A spin-3 Bose gas with collision energies 5, 3, 0, 1: bounds for all particle numbers

N bosons of spin f = 3 share one spatial mode, so each has 7 states. With n_F the number of pairs of total spin F = 0, 2, 4, 6,
H = 5 n₀ + 3 n₂ + n₆.
Bound the ground-state energy E_N for every N, and the energy per pair e = lim 2E_N/N².

After allowing for any numerical error, bounds are rounded outwards (lower ones down, upper ones up).

The energy per pair is linear in the fractions x_F of pairs with each F, and any condensate bounds it from above. In one Zeeman state the x_F are squared Clebsch–Gordan coefficients, and the energies are about 1 for |3⟩, 0.5455 for |2⟩, 1.312 for |1⟩ and 1.719 for |0⟩. The lowest has x = (0, 0, 5/11, 6/11) and the energy 6/11. Among all superpositions of two Zeeman states, the following have the two lowest interior minima. The state √p |3⟩ + √(1 − p) |0⟩ has p² + (397/231) (1 − p)² + (4/11) p(1 − p), which is 4283/5984 ≤ 0.716 at p = 355/544. The state √p |3⟩ + √(1 − p) |1⟩ has p² + (101/77) (1 − p)² + (10/11) p(1 − p), which is 26/33 ≤ 0.788 at p = 11/18. A search over all 7 amplitudes finds nothing below the best of these, so e ≤ 0.546, with x ≈ (0, 0, 0.455, 0.545).

For k = 1, …, 6, the rank-k multipole's square, N + 2 Σ R_k(F) n_F with the 6j symbol R_k(F) = 7{3 3 F; 3 3 k}, isn't negative. So G_k = Σ R_k(F) x_F ≥ −1/(N − 1), which tends to 0. Minimizing over the x_F under such conditions bounds e from below. Start from e ≥ 0 at x₄ = 1, and each time impose the violated one that gains most.
1. G₂ = (60 x₀ + 19 x₂ − 30 x₄ + 25 x₆)/60 is −0.5 there. Imposing G₂ ≥ 0 gives e ≥ 0.545, at x₄ = 5/11 and x₆ = 6/11. In its place, G₁ (which was −0.17) would give 0.181.
All 6 now hold. As Σ x_F = 1,
5 x₀ + 3 x₂ + x₆ = 6/11 + (12/11) G₂ + (37/11) x₀ + (116/55) x₂,
so for every N, (6/11) N(N − 1) − (12/11) N ≤ 2E_N ≤ (6/11) N(N − 1).

The two sides meet: e = 6/11, against a mean of 33/28 over all pair states. So the condensate |2⟩ is a global minimum, and any other also has G₂ = x₀ = x₂ = 0. Unrounded, the best condensate has G₁ ≈ 0.33, G₂ = 0, G₃ ≈ 0.17, G₄ ≈ 0.25, G₅ ≈ 0.12, G₆ ≈ 0.021.

At finite N, the bounds on E_N are:
N | ≥ (same certificate) | ≥ (linear program at this N) | ≤ (diagonalization) | ≤ (condensate)
8 | 10.9 | 10.9 | 13.1 | 15.3
9 | 14.7 | 14.7 | 17.2 | 19.7
12 | 29.4 | 29.4 | 32.8 | 36.0
16 | 56.7 | 56.7 | 61.1 | 65.5
24 | 137.4 | 137.4 | 144.1 | 150.6